Weighted clusters for a compass–Heisenberg-type model on the Shastry–Sutherland lattice, K = (1, 1), J = 0.3

Spins 1/2 with Pauli matrices σ = (X, Y, Z) sit on the infinite Shastry–Sutherland lattice (a square lattice with orthogonal diagonal dimers, equivalent to the tiling 3².4.3.4). Its 2D cell has four sites (A1 to A4), and A2(−1,0) is A2 shifted by (−1,0) cells. Each cell's ten bonds form two symmetry classes:
class 1, K₁ = 1: x-bonds A1–A2, A1–A2(−1,0), A3–A4, A3–A4(−1,0); y-bonds A1–A3, A1–A3(0,1), A2–A4, A2–A4(0,1) (making a connected net)
class 2, K₂ = 1: z-bonds A1–A4(−1,1), A2–A3 (making dimers)
H = Σ K σᵞᵢσᵞⱼ + J Σ σᵢ·σⱼ counts each bond once, with J = 0.3. Here γ is the bond's own axis. Bound the ground-state energy per site, e.

Bounds are rounded outwards (lower ones down, upper ones up). Unless stated otherwise, gaps and percentages come from the printed numbers.

Let k₁, k₂ be the means of ⟨σᵞσᵞ⟩ over each class and c₁, c₂ those of ⟨σ·σ⟩ over each class. Then e = 2k₁ + 0.5 k₂ + 0.6 c₁ + 0.15 c₂. A symmetry that permutes the bonds' axes permutes X, Y and Z with them, by a rotation that includes time reversal if the permutation is odd. One bond is diagonal in Bell states, with levels −1.9, −0.7, 1.3, 1.3. Term by term, e ≥ −(5/2) × 1.9 = −4.7500.

Any state bounds e from above. These repeat a unit along the given cell vectors, perhaps with commuting or disjoint gates on top, so that interval arithmetic can evaluate them on the infinite lattice.
optimized unit | repeated by | e ≤
four unentangled spins | (1,0) (0,1) | −1.45 + 10⁻⁶
four spins with 10 commuting gates exp(−iθSᶻSᶻ), one a bond, in local axes | (1,0) (0,1) | −1.7415
one 16-site cluster | (2,0) (0,2) | −1.6915
one 16-site cluster joined by three 4-site gates | (2,0) (0,2) | −1.7689

For Anderson's cluster bound, spread one cell's total couplings, 8 for k₁, 2 for k₂, 2.4 for c₁ and 0.6 for c₂, over the matching terms in a cluster, to make an operator W. Averaged over its symmetry copies, ⟨W⟩ = 4e in the ground state, so e ≥ λ/4 for its lowest eigenvalue λ. The weights can be tuned, and other terms added with weights that cancel over equivalent places, since neither changes that average. These are six of 48 clusters tried with tuned weights, each the best trade-off of bound and simplicity in its size range, except V, picked as a weaker contrast:
I, a class-1 bond with three of its seven neighbours: A1, A2, A3, A4, A4(0,1)
II, A1 with its five neighbours and one further site: A1, A4(−1,1), A2, A3, A4, A2(−1,0), A3(0,1)
III, a class-1 bond with its seven neighbours: A1, A2, A3, A4(0,1), A3(0,1), A4, A4(−1,1), A1(1,0), A2(−1,0)
IV, A1 with its five neighbours and five further sites: A1, A4(−1,1), A2, A3, A4, A2(−1,0), A3(0,1), A4(−1,0), A4(0,1), A1(1,0), A1(0,−1)
V, a triangle with six of its eight neighbours and two further sites: A1, A2, A3, A2(−1,0), A3(0,1), A4(−1,0), A4(0,1), A1(1,0), A1(0,−1), A2(0,1), A3(−1,0)
VI, a class-1 square with its eight neighbours: A1, A2, A4(0,1), A3(0,1), A3, A1(1,0), A2(0,1), A4(−1,1), A4, A1(0,1), A2(−1,0), A3(1,1)

The table has certified lower bounds on e, with the number of free weights in brackets. The gap is from a row's best bound to the best trial state's energy, relative to that energy's magnitude, 1.7689.
cluster | sites | bonds by class | equal weights | tuned weights | added pair terms | added four-site terms | gap | seconds
I | 5 | 5+1 | −2.2343 | −2.1368 (8) | −2.1005 (18) | −2.0979 (31) | 19% | 0.2
II | 7 | 8+2 | −2.1083 | −1.9805 (8) | −1.9490 (17) | −1.9459 (31) | 10% | 0.8
III | 9 | 11+3 | −2.0629 | −1.9366 (24) | −1.8905 (93) | not run | 6.9% | 11
IV | 11 | 14+4 | −2.0018 | −1.9059 (16) | −1.8707 (62) | not run | 5.8% | 23
V | 11 | 12+5 | −2.0981 | −1.9795 (14) | −1.9489 (52) | not run | 10% | 15
VI | 12 | 16+4 | −2.0246 | −1.8891 (6) | −1.8626 (27) | not run | 5.3% | 4
On VI, tuned weights close 53% of the gap from −2.0246 and added pair terms 10%. The 9 sites of III beat the 11 of V by 0.0584.

Number the sites of VI from 1 to 12. Each row's terms share its weight evenly.
for | terms | equal weight | mean in a ground state of that W | tuned weight
k₁ | 1–2, 1–4, 2–3, 3–4 | 2 | −0.558 | 4.17
k₁ | 1–5, 2–6, 3–7, 4–8 | 2 | −0.552 | 1.59
k₁ | 1–11, 2–9, 3–12, 4–10 | 2 | −0.518 | 1.5
k₁ | 5–9, 6–12, 7–10, 8–11 | 2 | −0.766 | 0.74
k₂ | 1–8, 2–5, 3–6, 4–7 | 2 | −0.125 | 2
c₁ | 1–2, 1–4, 2–3, 3–4 | 0.6 | −1.343 | 1.03
c₁ | 1–5, 2–6, 3–7, 4–8 | 0.6 | −1.202 | 0.67
c₁ | 1–11, 2–9, 3–12, 4–10 | 0.6 | −0.986 | 0.65
c₁ | 5–9, 6–12, 7–10, 8–11 | 0.6 | −2.313 | 0.05
c₂ | 1–8, 2–5, 3–6, 4–7 | 0.6 | 0.745 | 0.6
Equal weights let c₁ be −2.313 on 5–9 but −0.986 on the equivalent 1–11. Tuning gives these two terms the weights 0.013 and 0.16, and both means become −1.330 in a mixture of the tuned W's lowest states. With these rounded weights, interval Cholesky factorization proves W ≥ −7.5564, so e ≥ −1.8891.

That optimum still tells apart operators that the lattice makes equivalent. Added terms equalize the sets (a), (b) and (c) in turn, each the best of up to four tried, using five of the 21 further free weights.
set | added terms | mean just before its turn | weight
(a) | X₁X₃, Y₂Y₄ | 0.398 | −0.26
(a) | X₇X₁₂, X₅X₁₁, Y₆Y₉, Y₈Y₁₀ | 0.531 | 0.26
(b) | X₄X₉, X₂X₁₀, Y₁Y₁₂, Y₃Y₁₁ | −0.389 | 0.36
(b) | X₁₀X₁₁, X₉X₁₂, Y₁₀Y₁₂, Y₉Y₁₁ | −0.473 | −0.36
(c) | Z₁Z₂, Z₁Z₄, Z₂Z₃, Z₃Z₄ | −0.221 | −1.35
(c) | Z₁Z₅, Z₄Z₈, Z₂Z₆, Z₃Z₇ | −0.222 | −1.14
(c) | Z₁Z₁₁, Z₂Z₉, Z₄Z₁₀, Z₃Z₁₂ | −0.214 | 1.43
(c) | Z₅Z₉, Z₆Z₁₂, Z₇Z₁₀, Z₈Z₁₁ | −0.185 | 1.06
The ten earlier weights are now 3.77, 1.39, 1.99, 0.85, 2, 1.65, 1.24, −0.03, −0.46, 0.6. With this rounding, W ≥ −7.4744, so e ≥ −1.8686, a gain of 0.0205. With unrounded weights, the three steps bring 38%, 30% and 32% of the gain. The table's −1.8626 comes from a separate certificate, with all 27 free weights tuned to seven decimals.

The best lower bound is the table's entry for VI with added pair terms, whose certificate isn't printed. So −1.8626 ≤ e ≤ −1.7689, which is 0.3189 to 0.4126 below the unentangled state's −1.45. Diagonalizing 16 sites with periods (2,0) (0,2) gives an uncertified −1.8390.
uncertified mean | optimum of cluster VI | best trial state | difference × coefficient in e
k₁ | −0.5699 | −0.5451 | 0.0496
k₂ | −0.1392 | −0.1253 | 0.0070
c₁ | −1.2892 | −1.2419 | 0.0284
c₂ | 0.8030 | 0.8609 | 0.0087
The last column adds up to 0.0937, which is cluster VI's gap.

Retuning cluster IV, without added terms, at other values of J gives these bounds, beside its uncertified means:
J | e ≥ | k₁ | k₂ | c₁ | c₂
−0.3 | −1.1809 | −0.56 | −0.09 | 0.24 | −0.90
−0.1 | −1.2187 | −0.57 | −0.24 | 0.10 | −1.25
0.1 | −1.4712 | −0.57 | −0.25 | −1.22 | 0.76
0.5 | −2.3638 | −0.57 | −0.12 | −1.35 | 0.76
0.7 | −2.8335 | −0.56 | −0.09 | −1.37 | 0.73
1.1 | −3.7920 | −0.55 | −0.05 | −1.38 | 0.69
Used as a trial state at another J, the original ground state has energy e + (2c₁ + 0.5 c₂)(J − 0.3), which can't be below that row's bound. Since e ≤ −1.7689, J = 1.1 gives 2c₁ + 0.5 c₂ ≥ (−3.7920 + 1.7689)/0.8 ≥ −2.529 and J = 0.1 gives 2c₁ + 0.5 c₂ ≤ (−1.4712 + 1.7689)/(−0.2) ≤ −1.488.